H at 2 bohr from a dielectric, m = 1: a lower bound from the local energy, built term by term

An electron is kept in z > 0 by a hard wall, and is at distance b from a nucleus B of charge 1, fixed on the z axis at z = 2. Its distance from B's mirror image A is a. The medium behind the wall gives each charge an image of −0.2 times that charge. E is the lowest level with angular momentum 1 about the z axis. In atomic units, without the constant Coulomb energy between A and B,
  H = −∇²/2 + V, with V = 1/(5a) − 1/b − 1/(20z).
A large variational calculation gives E ≈ −0.073495 (computed), and the continuum for this symmetry starts at −0.00125. The task is to prove a lower bound without a basis set.

The configurations are 0 ≤ a − b ≤ 4 ≤ a + b. Let c = (a² + b² − 16)/(2ab), the cosine of the angle between the directions to A and B. Also z = (a² − b²)/8. The lowest state is unique and has no nodes beyond those that its symmetry forces, so it is χ times a function of a and b, where χ = x + iy. As ∇²χ = 0, ∇²(χf) = χΔf, where Δf = ∇²f + 2∇χ·∇f/χ. Then
  |∇a|² = 1, |∇b|² = 1, ∇a·∇b = c, Δa = 4/a, Δb = 4/b.

The local energy of φ = χ exp(−S) is
  W = Hφ/φ = V + ΔS/2 − |∇S|²/2.
For any state ψ of this form, integration by parts gives ⟨ψ|H − W|ψ⟩ = ∫|∇ψ − ψ∇φ/φ|²/2 ≥ 0, so E ≥ inf W (Barta's inequality). Here S must be finite inside the region. It may have cusps, but no kink across a surface, which would add a delta function to W. W is concave in the coefficients of S, so optimizing them is a convex problem with one constraint for each configuration, and only a few constraints are active. Adding a multiple of f to S changes W at the rate Δf/2 − ∇S·∇f. It can raise the best bound by at most its coefficient times the sum of these rates, weighted by the active constraints' Lagrange multipliers. Limits are for ε → 0⁺. Where W diverges, the constraint is that its leading coefficient is not negative, and the rates are those of that coefficient. The rates use the printed coefficients. Multipliers and optimized values are only computed. The multipliers add up to 1, apart from those where W diverges, and negligible ones are left out. “Proved” means that W ≥ the bound, with its denominators cleared, was verified rigorously for all configurations by Bernstein subdivision. Proved bounds are rounded down, and the gaps and their percentages come from the bounds and E as printed.

Start with S = αb + βa + γ ln(a² − b²), for which
  W = (10β + 1)/(5a) + (2α − 1)/b − 1/(20z) − 2γa²/(a² − b²)² − 2γb²/(a² − b²)² + 4γabc/(a² − b²)² − (β + 2γa/(a² − b²))²/2 − (α − 2γb/(a² − b²))²/2 − c(α − 2γb/(a² − b²))(β + 2γa/(a² − b²)).
With γ = −0.14, β = −0.02 and α = 0.51, E ≥ −0.132 is proved, which leaves a gap of 0.059 to the computed E.
At the optimum, the active constraints are:
  (1) a = 1/ε + 2 + 4.85ε, b = 1/ε + 2 − 4.85ε (far away): W → −α²/2 − αβ − β²/2 − 800γ²/9409 − 800γ/9409 − 2/97, multiplier 0.73
  (2) a = 3, b = 1 (between A and B): multiplier 0.27
Constraint (2) lies on a = 2 + 0.5ℓ, b = 2 − 0.5ℓ for some ℓ, where
  W = −γ(4 + ℓ)²/(32ℓ²) − γ(16 − ℓ²)/(16ℓ²) − γ(4 − ℓ)²/(32ℓ²) − 1/(10ℓ) + 2(10β + 1)/(5(4 + ℓ)) + 2(2α − 1)/(4 − ℓ) − (0.25γ(4 + ℓ)/ℓ + 0.25γ(4 − ℓ)/ℓ − α + β)²/2.

Each new term comes from a scan of simple ones, with constants sized from the variational wave function. Every candidate in turn is added, with all the coefficients roughly optimized, and one is picked by how much of the gap it closes, with a penalty for a long Δf. The other candidates shown are sampled afterwards, favouring those that gain, but leaving out any that beat it or nearly tie. Pairs of the candidates shown are tried too, though some may be skipped. A pair is kept only if it looks clearly better than those tried that include the term picked and have no tiny coefficient. The search also tries dropping a term that it added earlier, or changing any constant in it. These tries are reported only when they are adopted.

Round 1. About 55 candidates are tried for a term δf, including these:
  f = ln(9 + a − b), Δf = 4/(a(9 + a − b)) − 4/(b(9 + a − b)) + 2(c − 1)/(9 + a − b)².
  f = ln(6 + a − b), Δf = 4/(a(6 + a − b)) − 4/(b(6 + a − b)) + 2(c − 1)/(6 + a − b)².
  f = ln(a + b), Δf = 4/(a(a + b)) + 4/(b(a + b)) − 2(1 + c)/(a + b)².
  f = ln(20 + ab), Δf = 4a/(b(20 + ab)) + 4b/(a(20 + ab)) + 2c/(20 + ab) − a²/(20 + ab)² − b²/(20 + ab)² − 2abc/(20 + ab)².
With all the coefficients optimized again:
  f | rates at (1), (2) | weighted sum | best δ | bound
  ln(9 + a − b) | 0, −0.016 | −0.0043 | −2.9 | −0.124
  ln(6 + a − b) | 0, −0.030 | −0.0081 | −1.8 | −0.122
  ln(a + b) | 0, 0.67 | 0.18 | 0.64 | −0.083
  ln(20 + ab) | 0, 0.18 | 0.049 | 0.44 | −0.119
Keep ln(a + b), so that S = αb + βa + γ ln(a² − b²) + δ ln(a + b).
With δ = 0.6, γ = −0.67, β = 0.02 and α = 0.352, E ≥ −0.0827 is proved, which leaves a gap of 0.0092.
At the optimum, the active constraints are:
  (1) a = 8.3, b = 7.2: multiplier 0.88
  (2) a = 5.3, b = 1.3 (on the axis): multiplier 0.12
Constraint (2) lies on a = 4 + b, where
  W = (2α − 1)/b − 2γ(4 + b)²/(16 + 8b)² + 4γb(4 + b)/(16 + 8b)² − 2γb²/(16 + 8b)² − 1/(20(2 + b)) + 2δ/(b(4 + 2b)) + 2δ/((4 + 2b)(4 + b)) − 2δ/(4 + 2b)² + (10β + 1)/(5(4 + b)) − (α + β + 2γ(4 + b)/(16 + 8b) − 2γb/(16 + 8b) + 2δ/(4 + 2b))²/2.

Round 2. About 55 candidates are tried for a term ηf, including these:
  f = a²/(30 + a²), Δf = 60(150 + a²)/(30 + a²)³.
  f = ab, Δf = 4a/b + 4b/a + 2c. It makes ε²W → −2η² at a = 1/ε + 4, b = 1/ε, so η = 0.
  f = ln(6 + a − b).
  f = ln(a), Δf = 3/a².
  f = b²/(200 + b²), Δf = 10/(200 + b²) − 18b²/(200 + b²)² + 8b⁴/(200 + b²)³.
  f = b²/(50 + b²), Δf = 10/(50 + b²) − 18b²/(50 + b²)² + 8b⁴/(50 + b²)³.
  f = ln(10 + a² − b²), Δf = −64/(10 + a² − b²)².
With all the coefficients optimized again:
  f | rates at (1), (2) | weighted sum | best η | bound
  a²/(30 + a²) | −0.0057, −0.0058 | −0.0057 | −0.41 | −0.0810
  ln(6 + a − b) | 0.0194, −0.116 | 0.0032 | 1.8 | −0.0780
  ln(a) | −0.0077, −0.013 | −0.0083 | −0.30 | −0.0806
  b²/(200 + b²) | −0.0066, 0.020 | −0.0034 | −0.30 | −0.0817
  b²/(50 + b²) | −0.016, 0.074 | −0.0052 | −0.12 | −0.0820
  ln(10 + a² − b²) | 0.038, −0.10 | 0.021 | 0.29 | −0.0781
Keep ln(6 + a − b), so that S = αb + βa + γ ln(a² − b²) + δ ln(a + b) + η ln(6 + a − b).
With η = 2, δ = 0.8, γ = −0.88, β = −0.15 and α = 0.511, E ≥ −0.0781 is proved, which leaves a gap of 0.0046.
At the optimum, the active constraints are:
  (1) a = 6.1, b = 3.3: multiplier 0.56
  (2) a = 13.6, b = 13: multiplier 0.44

Round 3. About 50 candidates are tried for a term ζf, including these:
  f = b²/(50 + b²).
  f = b/(3 + a), Δf = 4/(b(3 + a)) − 4b/(a(3 + a)²) − 2c/(3 + a)² + 2b/(3 + a)³.
  f = (a − b)²/(20 + (a − b)²), Δf = 40(320 − 148a² + 296ab − 148b² − a⁴ + 4a³b − 6a²b² + 4ab³ − b⁴)/(ab(20 + a² − 2ab + b²)³).
  f = ln(50 + a² − b²), Δf = −64/(50 + a² − b²)².
  f = ln(20 + a + b), Δf = 4/(a(20 + a + b)) + 4/(b(20 + a + b)) − 2(1 + c)/(20 + a + b)².
  f = ln(20 + b²), Δf = 10/(20 + b²) − 4b²/(20 + b²)².
With all the coefficients optimized again:
  f | rates at (1), (2) | weighted sum | best ζ | bound
  b²/(50 + b²) | 0.023, −0.0092 | 0.0088 | 0.10 | −0.0773
  b/(3 + a) | 0.014, −0.0099 | 0.0035 | 0.52 | −0.0770
  (a − b)²/(20 + (a − b)²) | −0.017, 0.011 | −0.0047 | −0.10 | −0.0777
  ln(50 + a² − b²) | −0.0073, 0.040 | 0.014 | 0.30 | −0.0748
  ln(20 + a + b) | 0.0087, −0.0093 | 0.00078 | 0.77 | −0.0776
  ln(20 + b²) | 0.055, −0.040 | 0.013 | 0.053 | −0.0775
Keep ln(50 + a² − b²), so that S = αb + βa + γ ln(a² − b²) + δ ln(a + b) + η ln(6 + a − b) + ζ ln(50 + a² − b²).
With ζ = 0.3, η = 1.8, δ = 0.77, γ = −0.985, β = −0.141 and α = 0.4994, E ≥ −0.07485 is proved, which leaves a gap of 0.0014.
At the optimum, the active constraints are:
  (1) a = 8, b = 5: multiplier 0.83
  (2) a = 10.6, b = 10: multiplier 0.15
  (3) a = 2.85, b = 1.15 (between A and B): multiplier 0.02

Round 4. About 40 candidates are tried for a term κf, including these:
  f = ln(200 + b²), Δf = 10/(200 + b²) − 4b²/(200 + b²)².
  f = b²/a², Δf = 10/a² − 2b²/a⁴ − 8bc/a³.
  f = a/(a + b), Δf = 4/(a(a + b)) − 2(3 + c)/(a + b)² − 4a/(b(a + b)²) + 4a(1 + c)/(a + b)³.
  f = ln(200 + ab), Δf = 4a/(b(200 + ab)) + 4b/(a(200 + ab)) + 2c/(200 + ab) − a²/(200 + ab)² − b²/(200 + ab)² − 2abc/(200 + ab)².
With all the coefficients optimized again:
  f | rates at (1), (2), (3) | weighted sum | best κ | bound
  ln(200 + b²) | 0.0050, −0.015, 0.010 | 0.0021 | 0.45 | −0.07411
  b²/a² | 0.0080, −0.038, 0.28 | 0.0065 | 0.019 | −0.07473
  a/(a + b) | −0.00034, 0.0057, 0.063 | 0.0018 | 0.038 | −0.07477
  ln(200 + ab) | 0.0026, −0.0086, 0.013 | 0.0011 | 0.69 | −0.07419
Keep ln(200 + b²), so that S = αb + βa + γ ln(a² − b²) + δ ln(a + b) + η ln(6 + a − b) + ζ ln(50 + a² − b²) + κ ln(200 + b²).
With κ = 0.45, ζ = 0.38, η = 1.9, δ = 0.825, γ = −0.995, β = −0.1687 and α = 0.4927, E ≥ −0.07413 is proved, which leaves a gap of 0.00064.
At the optimum, the active constraints are:
  (1) a = 6.7, b = 3.8: multiplier 0.589
  (2) a = 12.4, b = 11.2: multiplier 0.4
  (3) a = 3.1, b = 0.9 (between A and B): multiplier 0.006
  (4) a = 2.3, b = 1.7 (between A and B): multiplier 0.005

Round 5. Try other constants in the term ln(50 + a² − b²), written as ln(k + a² − b²):
  k = 10: −0.07547
  k = 20: −0.07488
  k = 100: −0.07401
  k = 300: −0.07460
Keep k = 100, so that S = αb + βa + γ ln(a² − b²) + δ ln(a + b) + η ln(6 + a − b) + ζ ln(100 + a² − b²) + κ ln(200 + b²).
With κ = 0.47, ζ = 0.6, η = 1.9, δ = 0.84, γ = −0.982, β = −0.1749 and α = 0.4931, E ≥ −0.07403 is proved, which leaves a gap of 0.00054.
At the optimum, the active constraints are:
  (1) a = 12.3, b = 8.8: multiplier 0.474
  (2) a = 6, b = 3.3: multiplier 0.41
  (3) a = 8.1, b = 7.5: multiplier 0.11
  (4) a = 2.8, b = 1.2 (between A and B): multiplier 0.006

Round 6. About 35 candidates are tried for a term νf, including these:
  f = (a − b)²/(20 + (a − b)²).
  f = ln(a² + b²), Δf = 4(16 + 3a² + 3b²)/(a² + b²)².
  f = a/(a + b).
  f = ln(a).
  f = ln(5 + (a − b)²), Δf = 8(a − b)/(a(5 + (a − b)²)) − 8(a − b)/(b(5 + (a − b)²)) + 4(1 − c)/(5 + (a − b)²) + 8(a − b)²(c − 1)/(5 + (a − b)²)².
With all the coefficients optimized again:
  f | rates at (1), (2), (3), (4) | weighted sum | best ν | bound
  (a − b)²/(20 + (a − b)²) | −0.0074, −0.012, 0.034, 0.31 | −0.0028 | −0.065 | −0.07392
  ln(a² + b²) | −0.039, 0.038, −0.027, 1.5 | 0.0031 | 0.016 | −0.07398
  a/(a + b) | 0.00076, −0.0038, 0.013, 0.10 | 0.00083 | 0.033 | −0.07400
  ln(a) | −0.0185, 0.00918, 0.00987, 0.676 | 0.00014 | no gain (meaning under about 1% of what is left to gain)
  ln(5 + (a − b)²) | −0.022, −0.041, 0.13, 0.92 | −0.0074 | −0.046 | −0.07386
Keep ln(5 + (a − b)²), so that S = αb + βa + γ ln(a² − b²) + δ ln(a + b) + η ln(6 + a − b) + ζ ln(100 + a² − b²) + κ ln(200 + b²) + ν ln(5 + (a − b)²).
With ν = −0.05, κ = 0.45, ζ = 0.54, η = 2.1, δ = 0.85, γ = −0.995, β = −0.16425 and α = 0.4862, E ≥ −0.07388 is proved, which leaves a gap of 0.00039.
At the optimum, the active constraints are:
  (1) a = 12.4, b = 8.8: multiplier 0.448
  (2) a = 6.6, b = 3.5: multiplier 0.27
  (3) a = 5.1, b = 3.3: multiplier 0.2
  (4) a = 13.38, b = 13: multiplier 0.08
  (5) a = 2.9, b = 1.1 (between A and B): multiplier 0.002

Round 7. About 30 candidates are tried for a term τf, including these:
  f = (a − b)²/(2 + (a − b)²), Δf = 4(32 − 58a² + 116ab − 58b² − a⁴ + 4a³b − 6a²b² + 4ab³ − b⁴)/(ab(2 + a² − 2ab + b²)³).
  f = ab/(50 + ab), Δf = −50(800 − 250a² − 16ab − 250b² − a³b − ab³)/(ab(50 + ab)³).
  f = a²/(30 + a), Δf = 10/(30 + a) − 8a/(30 + a)² + 2a²/(30 + a)³.
  f = ab. It makes ε²W → −2τ² at a = 1/ε + 4, b = 1/ε, so τ = 0.
  f = a/(a + b).
  f = b²/a, Δf = 10/a − 2b²/a³ − 4bc/a².
With all the coefficients optimized again:
  f | rates at (1), (2), (3), (4), (5) | weighted sum | best τ | bound
  (a − b)²/(2 + (a − b)²) | −0.0042, −0.024, −0.019, 0.10, −0.082 | −0.0043 | −0.0075 | −0.07384
  ab/(50 + ab) | −0.0102, 0.0101, 0.0175, −0.00703, 0.0488 | 0.0012 | 0.13 | −0.07377
  a²/(30 + a) | −0.083, 0.034, 0.12, −0.028, 0.35 | −0.0055 | −0.035 | −0.07378
  a/(a + b) | 0.00072, −0.0060, 0.013, 0.0044, 0.024 | 0.0017 | 0.048 | −0.07381
  b²/a | −0.086, 0.26, 0.13, −0.50, 0.83 | 0.019 | 0.010 | −0.07375
Keep b²/a, so that S = αb + βa + γ ln(a² − b²) + δ ln(a + b) + η ln(6 + a − b) + ζ ln(100 + a² − b²) + κ ln(200 + b²) + ν ln(5 + (a − b)²) + τb²/a.
With τ = 0.01, ν = −0.04, κ = 0.45, ζ = 0.61, η = 2.2, δ = 0.859, γ = −0.999, β = −0.18417 and α = 0.4929, E ≥ −0.07376 is proved, which leaves a gap of 0.00027.

In all, S = 0.4929b − 0.18417a − 0.999 ln(a² − b²) + 0.859 ln(a + b) + 2.2 ln(6 + a − b) + 0.61 ln(100 + a² − b²) + 0.45 ln(200 + b²) − 0.04 ln(5 + (a − b)²) + 0.01b²/a
gives E ≥ −0.07376. The gap is 0.45% of the first one, and 0.37% of the binding energy. Optimized, all the terms give −0.07375, and leaving out one that was added earlier would give:
  without ln(a + b): −0.0901
  without ln(6 + a − b): −0.0756
  without ln(100 + a² − b²): −0.0773
  without ln(200 + b²): −0.07450
  without ln(5 + (a − b)²): −0.07395